Ground state of a quantum tree with three Dirichlet ends

The wires are BE, DF, AO, AO of length 1; AB, BC, CD, DG, CO of length 2. On each, the Hamiltonian is −d²/dx². At an end marked O, ψ = 0. At the vertices A to G, ψ is continuous and its outgoing slopes add up to zero. Bound the lowest level λ₁.

Bounds are rounded outwards (lower ones down, upper ones up), and the tabulated energies are rounded up. Gaps come from the printed bounds.

The total length is 14, and cutting BE, CD, DF or DG would isolate a part from O, so rearrangement onto an interval with one free end gives λ₁ ≥ π²/784 ≥ 0.0125.

The torsion function w solves −w″ = 1. Its vertex values, named after the vertices, obey Σ(own − neighbour's)/ℓ = Σℓ/2, summed over a vertex's wires, of lengths ℓ:

5A − B = 4
−A + 4B − C − 2E = 5
−B + 3C − D = 6
−C + 4D − 2F − G = 5
−2B + 2E = 1
−2D + 2F = 1
−D + G = 2

So (A, B, C, D, E, F, G) = (76, 276, 320, 528, 289, 541, 580)/26.

wire | ℓ | w, with x from the first end | maximum | ∫w | ∫w²
AB | 2 | 38/13 + 63x/13 − x²/2 | 138/13 at B | 554/39 | 110.8
BC | 2 | 138/13 + 24x/13 − x²/2 | 12.32 at x = 24/13 | 920/39 | 278.8
BE | 1 | 138/13 + x − x²/2 | 289/26 at E | 427/39 | 119.9
CD | 2 | 160/13 + 5x − x²/2 | 264/13 at D | 1298/39 | 564.6
DF | 1 | 264/13 + x − x²/2 | 541/26 at F | 805/39 | 426.1
DG | 2 | 264/13 + 2x − x²/2 | 290/13 at G | 1688/39 | 937.4
AO | 1 | 38/13 − 63x/26 − x²/2 | 38/13 at A | 1.54 | 3.1
AO | 1 | 38/13 − 63x/26 − x²/2 | 38/13 at A | 1.54 | 3.1
CO | 2 | 160/13 − 67x/13 − x²/2 | 160/13 at C | 506/39 | 109.5

For a positive function, the least value of −w″/w is a lower bound (Barta), so λ₁ ≥ 1/max w ≥ 0.04482. As a trial state, w gives λ₁ ≤ ∫w/∫w² ≈ 162.0/2553, at most 0.06346.

A bound on λ₂ comes from the trace of the Green function. Between vertices it is the inverse R of the conductance matrix, and 13R has the lower triangle

A: 6
B: 4 20
C: 2 10 18
D: 2 10 18 44
E: 4 20 10 10 33
F: 2 10 18 44 10 57
G: 2 10 18 44 10 44 70

Setting ψ = 0 at all vertices lowers no level, and reduces Σ1/λₙ by T = Σℓ(Rᵤᵤ + Rᵤᵥ + Rᵥᵥ)/3 = (60 + 96 + 73 + 160 + 145 + 316 + 6 + 6 + 36)/39 = 898/39. It leaves the lowest levels π²/4 and π²/4. So 1/λ₁ ≤ T + 4/π², or λ₁ ≥ 0.04267, and 1/λ₂ ≤ T + 8/π² − 1/0.06346, or λ₂ ≥ 0.123.

With more digits, the energy of w is 162.013/2553.13 ≈ 0.063457, and its variance is 14/2553.13 − 0.063457² ≈ 0.0014567. Temple's bound is 0.063457 − 0.0014567/(0.123 − 0.063457), so λ₁ ≥ 0.03899, no better than Barta's 0.04482. Each further step solves −v″ = w and replaces w by v. The table gives its energy and variance, and Temple's bound both with λ₂ ≥ 0.123 and with λ₂ ≥ 0.241, which an exact count of levels proves.

step | upper | variance | lower, with 0.123 | with 0.241 | smaller gap/upper | time so far
1 | 0.06346 | 0.0014567 | 0.03899 | 0.05525 | 13% | <1 ms
2 | 0.06026 | 3.53×10⁻⁵ | 0.05969 | 0.06006 | 0.33% | 2 ms
3 | 0.0600792 | 2.1×10⁻⁶ | 0.060045 | 0.060067 | 0.020% | 3 ms
4 | 0.060068042 | 1.33×10⁻⁷ | 0.06006592 | 0.06006730 | 0.0012% | 5 ms